Sturm sequences for five atoms in a Kerr cavity with four excitations

A boson a and a spin 5/2 have H = Ua†²a² + δa†a + g(a†S⁻ + aS⁺), with a†a + Sᶻ = 3/2. Enclose the two lowest levels E₀ and E₁ for
  (a) U = 3, δ = 4, g = 3
  (b) U = −2, δ = 1, g = 2
  (c) U = −1, δ = −3, g = 2
  (d) U = 3, δ = −1, g = 1

Bounds are rounded outwards (lower ones down, upper ones up), and square roots are rounded up. Percentages come from the rounded numbers as printed, and are rounded up.

(a) In the states with k photons, for k = 0 to 4, H is tridiagonal, and the squared element from k to k + 1 is cₖ = g²(k + 1)(4 − k)(k + 2). The diagonal is d = (0, 4, 14, 30, 52), and c = (72, 162, 216, 180). With √c ≤ (8.5, 12.8, 14.7, 13.5), Gershgorin gives E₀ ≥ −17.3. Gaussian elimination writes H − E as a sum of squares, weighted by the pivots q₀ = d₀ − E and qₖ₊₁ = dₖ₊₁ − E − cₖ/qₖ. By Sylvester's law of inertia, as many are negative as there are levels below E. They are exact fractions, shown rounded:
E | pivots (rounded) | levels below E
−11 | 11.00, 8.45, 5.84, 4.01, 18.06 | 0
−10.9 | 10.90, 8.29, 5.37, 0.67, −206.22 | 1
1.6 | −1.60, 47.40, 8.98, 4.35, 9.05 | 1
1.7 | −1.70, 44.65, 8.67, 3.39, −2.76 | 2
So −11 < E₀ < −10.9 and 1.6 < E₁ < 1.7. E₁ − E₀ is 12.6 to within 0.8%.

(b) The diagonal is d = (0, 1, −2, −9, −20), and c = (32, 72, 96, 80). With √c ≤ (5.7, 8.5, 9.8, 9), Gershgorin gives E₀ ≥ −29.
E | pivots (rounded) | levels below E
−26.3 | 26.30, 26.08, 21.54, 12.84, 0.07 | 0
−26.2 | 26.20, 25.98, 21.43, 12.72, −0.09 | 1
−13.6 | 13.60, 12.25, 5.72, −12.18, 0.17 | 1
−13.5 | 13.50, 12.13, 5.56, −12.75, −0.23 | 2
So −26.3 < E₀ < −26.2 and −13.6 < E₁ < −13.5. E₁ − E₀ is 12.7 to within 0.8%.

(c) The diagonal is d = (0, −3, −8, −15, −24), and c = (32, 72, 96, 80). With √c ≤ (5.7, 8.5, 9.8, 9), Gershgorin gives E₀ ≥ −33.8.
E | pivots (rounded) | levels below E
−31.1 | 31.10, 27.07, 20.44, 11.40, 0.08 | 0
−31 | 31.00, 26.97, 20.33, 11.28, −0.09 | 1
−18.6 | 18.60, 13.88, 5.41, −14.14, 0.26 | 1
−18.5 | 18.50, 13.77, 5.27, −14.71, −0.06 | 2
So −31.1 < E₀ < −31 and −18.6 < E₁ < −18.5. E₁ − E₀ is 12.5 to within 0.8%.

(d) The diagonal is d = (0, −1, 4, 15, 32), and c = (8, 18, 24, 20). With √c ≤ (2.9, 4.3, 4.9, 4.5), Gershgorin gives E₀ ≥ −8.2.
E | pivots (rounded) | levels below E
−5 | 5.00, 2.40, 1.50, 4.00, 32.00 | 0
−4.9 | 4.90, 2.27, 0.96, −5.07, 40.85 | 1
0.6 | −0.60, 11.73, 1.87, 1.54, 18.39 | 1
0.7 | −0.70, 9.73, 1.45, −2.25, 40.17 | 2
So −5 < E₀ < −4.9 and 0.6 < E₁ < 0.7. E₁ − E₀ is 5.6 to within 1.8%.